Sharing the field among bonds: the XYZ model in a field on a star with three arms

Each site has a spin ½ with Pauli matrices X, Y, Z, and a string is a product of these. Enclose the lowest eigenvalue E₀ of
  (a) H = −2X₁X₂ + Y₁Y₂ + 3X₁X₃ − Y₁Y₃ + 2Z₁Z₃ + 2X₁X₄ − Y₁Y₄ + 2Z₁Z₄ − 2Z₁ − 2Z₂ − 6Z₃ − 4Z₄
  (b) H = −4X₁X₂ − Y₁Y₂ − 4X₁X₃ − Y₁Y₃ − 4X₁X₄ − Y₁Y₄ − 6Z₁ − 2Z₂ − 2Z₃ − 2Z₄
  (c) H = −6X₁X₂ + 2Z₁Z₂ − 4X₁X₃ − Y₁Y₃ − 4X₁X₄ − Y₁Y₄ − 8Z₁ − 4Z₂ − 2Z₃ − 2Z₄
  (d) H = −3X₁X₂ + Y₁Y₂ − Z₁Z₂ − 3X₁X₃ + Y₁Y₃ − Z₁Z₃ − 3X₁X₄ + Y₁Y₄ − Z₁Z₄ − Z₁ − 8Z₂ − 8Z₃ − 8Z₄

Bounds are rounded outwards (lower ones down, upper ones up). Percentages come from the rounded numbers as printed.

(a) Giving each term its own lowest eigenvalue, E₀ ≥ −28. On one bond, ZZ = q = ±1 is conserved, so YY = −qXX and the second Z is q times the first. That leaves two anticommuting strings, so xXX + yYY + zZZ with fields −b and −b′ has the lowest level qz − √((x − qy)² + (b + qb′)²), listed below for q = 1 and then −1. Each site's field may be divided among its bonds so as to raise the total. Split H into the left sides of
  −2X₁X₂ + Y₁Y₂ + Z₁ − 2Z₂ ≥ min(−√(3² + 1²), −√(1² + 3²)) = −√10
  3X₁X₃ − Y₁Y₃ + 2Z₁Z₃ − (3/2)Z₁ − 6Z₃ ≥ min(2 − √(4² + (15/2)²), −2 − √(2² + (9/2)²)) = −2 − √97/2
  2X₁X₄ − Y₁Y₄ + 2Z₁Z₄ − (3/2)Z₁ − 4Z₄ ≥ min(2 − √(3² + (11/2)²), −2 − √(1² + (5/2)²)) = −2 − √29/2
So E₀ ≥ −4 − √10 − √29/2 − √97/2 ≥ −14.7793.

For an upper bound, take these blocks side by side (unnormalized, with Z = 1 on ↑):
  3|↑↑↑⟩ + |↑↑↓⟩ + |↑↓↑⟩ − 7|↓↑↑⟩ − |↓↑↓⟩ − |↓↓↑⟩ on sites 1, 3 and 4, with ⟨X₁⟩ = −23/31, ⟨Y₁⟩ = 0, ⟨Z₁⟩ = ⟨Z₁Z₃⟩ = ⟨Z₁Z₄⟩ = −20/31, ⟨Z₃⟩ = ⟨Z₄⟩ = 29/31, ⟨X₁X₃⟩ = ⟨X₁X₄⟩ = −10/31, ⟨Y₁Y₃⟩ = ⟨Y₁Y₄⟩ = −4/31
  3|↑⟩ − |↓⟩ on site 2, with ⟨X₂⟩ = −3/5, ⟨Y₂⟩ = 0, ⟨Z₂⟩ = 4/5
A term's mean is the product of its parts' means in the blocks. This gives ⟨H⟩ = −2·(−23/31)·(−3/5) + 3·(−10/31) + 4/31 + 2·(−20/31) + 2·(−10/31) + 4/31 + 2·(−20/31) − 2·(−20/31) − 2·(4/5) − 6·(29/31) − 4·(29/31) = −2246/155 ≤ −14.4903.

Hence −14.7793 ≤ E₀ ≤ −14.4903, a gap of 2.0% of the trial energy's depth below the spectrum's mean (at 0). Numerically (uncertified) E₀ ≈ −14.6786, so the upper bound has 65% of the slack.

(b) Term by term, E₀ ≥ −27. Split H into the left sides of
  −4X₁X₂ − Y₁Y₂ − 2Z₁ − 2Z₂ ≥ min(−√(3² + 4²), −√(5² + 0²)) = −5
  −4X₁X₃ − Y₁Y₃ − 2Z₁ − 2Z₃ ≥ −5
  −4X₁X₄ − Y₁Y₄ − 2Z₁ − 2Z₄ ≥ −5
So E₀ ≥ −15.

Both values of q tie on every bond, as these fields are tuned to make a product state exact. With ⟨Z⟩ = 1/2 and ⟨X⟩ = √3/2 on every site, ⟨H⟩ = −12·(3/4) − 12·(1/2) = −15. The bounds meet, so E₀ = −15.

(c) Term by term, E₀ ≥ −34. Split H into the left sides of
  −6X₁X₂ + 2Z₁Z₂ − 4Z₁ − 4Z₂ ≥ min(2 − √(6² + 8²), −2 − √(6² + 0²)) = −8
  −4X₁X₃ − Y₁Y₃ − 2Z₁ − 2Z₃ ≥ −5
  −4X₁X₄ − Y₁Y₄ − 2Z₁ − 2Z₄ ≥ −5
So E₀ ≥ −18.

With ⟨Z⟩ = 1/2 and ⟨X⟩ = √3/2 on every site, ⟨H⟩ = −14·(3/4) + 2·(1/4) − 16·(1/2) = −18. The bounds meet, so E₀ = −18.

(d) Term by term, E₀ ≥ −40. Split H into the left sides of
  −3X₁X₂ + Y₁Y₂ − Z₁Z₂ − 8Z₂ ≥ min(−1 − √(4² + 8²), 1 − √(2² + 8²)) = −1 − 4√5
  −3X₁X₃ + Y₁Y₃ − Z₁Z₃ − (1/2)Z₁ − 8Z₃ ≥ min(−1 − √(4² + (17/2)²), 1 − √(2² + (15/2)²)) = −1 − √353/2
  −3X₁X₄ + Y₁Y₄ − Z₁Z₄ − (1/2)Z₁ − 8Z₄ ≥ −1 − √353/2
So E₀ ≥ −3 − 4√5 − √353 ≥ −30.7326.

For an upper bound, start from the state with Z₁ = Z₂ = Z₃ = Z₄ = 1. With c = cos θ and s = sin θ, U = exp(iθG/2) has U†PU = cP + i·sPG if P anticommutes with G. Apply U in turn for
  G = Y₁X₄, c₁ = 12/13, s₁ = −5/13
  G = X₁Y₃, c₂ = 12/13, s₂ = −5/13
  G = X₁Y₂, c₃ = 24/25, s₃ = −7/25
Only products of the fixed strings have nonzero means in the starting state, so ⟨X₁X₂⟩ = −s₃ = 7/25, ⟨Y₁Y₂⟩ = c₁c₂s₃ = −1008/4225, ⟨Z₁Z₂⟩ = c₁c₂ = 144/169, ⟨X₁X₃⟩ = −s₂ = 5/13, ⟨Y₁Y₃⟩ = c₁s₂c₃ = −288/845, ⟨Z₁Z₃⟩ = c₁c₃ = 288/325, ⟨X₁X₄⟩ = −s₁ = 5/13, ⟨Y₁Y₄⟩ = s₁c₂c₃ = −288/845, ⟨Z₁Z₄⟩ = c₂c₃ = 288/325, ⟨Z₁⟩ = c₁c₂c₃ = 3456/4225, ⟨Z₂⟩ = c₃ = 24/25, ⟨Z₃⟩ = c₂ = 12/13, ⟨Z₄⟩ = c₁ = 12/13. This gives ⟨H⟩ = −3·(7/25) − 1008/4225 − 144/169 − 3·(5/13) − 288/845 − 288/325 − 3·(5/13) − 288/845 − 288/325 − 3456/4225 − 8·(24/25) − 8·(12/13) − 8·(12/13) ≤ −29.9595.

Hence −30.7326 ≤ E₀ ≤ −29.9595, a gap of 2.6% of the trial energy's depth below the spectrum's mean (at 0). Numerically E₀ ≈ −30.0337, so the lower bound has 90% of the slack.